The mass polarization in the lowest ²Pᵉ level of Fe²³⁺, from bounds on energies

Fe²³⁺ has three electrons around a clamped point nucleus of charge Z = 26. In the continuum, H = Σᵢ(pᵢ²/2 − 26/rᵢ) + Σᵢ<ⱼ 1/rᵢⱼ hartree. The sector ²Pᵉ has spin 1/2, L = 1 and even parity, with multiplets at E₁ ≤ E₂ ≤ …. Enclose the mean of A = Σᵢ<ⱼ pᵢ·pⱼ in the exact state at E₁.

Bounds, including those on the percentage change in the shift, are rounded outwards (lower ones down, upper ones up). Widths and that change come from the printed bounds.

Let E(s) be the lowest ²Pᵉ level of H + sA. Using the exact state as a trial function for it gives E(s) ≤ E₁ + s⟨A⟩. So an upper bound on E₁ and a lower bound on E(s) confine ⟨A⟩, from below if s > 0 and from above if s < 0. With 300 Gaussians exp(−Σ aᵢⱼ rᵢ·rⱼ) times one component of u × v, with u and v linear in the rᵢ, projected on ²Pᵉ, E₁ ≤ −490.138386. That state has ⟨A⟩ = 47.77, which isn't a bound. A separate calculation gives E₁ ≥ −490.139 and E₂ ≥ −449.392.

With T the kinetic energy, (Σpᵢ)² ≥ 0 gives A ≥ −T, and Σ(pᵢ − pⱼ)² ≥ 0 gives A ≤ 2T. The virial theorem has ⟨T⟩ = −E₁, so for free −490.139 ≤ ⟨A⟩ ≤ 980.278.

Temple's inequality for H + sA needs a lower bound ρ on its second level. The kinetic energy T + sA is at least (1 − s)T for s > 0, and (1 − 2|s|)T for s < 0. By dilation, −449.392 divided by the same factor will do. It sinks to −490.138386 at s = 0.083 and s = −0.042, which limits the steps. We reoptimize the Gaussians for each s, and use the form of the inequality that weights the residual by inverse kinetic energy, in ball arithmetic. The sixth column is the width of E(s)'s enclosure divided by the size of s.
s | ρ | E(s) ≤ | E(s) ≥ | ⟨A⟩ | width per step | seconds
−0.02 | −468.117 | −491.183085 | −491.184773 | ≤ 52.32 | 0.084 | 23
−0.005 | −453.932 | −490.382806 | −490.383780 | ≤ 49.08 | 0.19 | 22
−0.002 | −451.197 | −490.234821 | −490.235767 | ≤ 48.691 | 0.47 | 21
−0.0005 | −449.842 | −490.162329 | −490.163237 | ≤ 49.71 | 1.8 | 24
0.0005 | −449.617 | −490.114555 | −490.115493 | ≥ 45.78 | 1.9 | 21
0.002 | −450.293 | −490.043730 | −490.044572 | ≥ 46.907 | 0.42 | 25
0.005 | −451.651 | −489.905056 | −489.905995 | ≥ 46.47 | 0.19 | 24
0.02 | −458.564 | −489.271168 | −489.272399 | ≥ 43.29 | 0.062 | 25

The best steps are 0.002 and −0.002, so 46.907 ≤ ⟨A⟩ ≤ 48.691, a width of 0.36% of the kinetic energy. At s = 0 the same inequality gives E₁ ≥ −490.139316, a width of only 9.3×10⁻⁴. The upper bounds at s = 0 and ±0.02 bend as −220s², so a step costs about 220|s| + 9.3×10⁻⁴/|s|. That is least at |s| = 0.0021, where the two sides add up to 1.8, against the actual 1.8.

To first order a nucleus of mass M shifts the level by ⟨(Σpᵢ)²⟩/2M = (−E₁ + ⟨A⟩)/M. With −490.139 ≤ E₁ ≤ −490.138386, the numerator lies in [537.0, 538.9]. In this level, 1s2p² at large Z, the momenta are proved to be parallel on average, which adds 9.57 to 9.94% to the shift that reduced masses alone would give.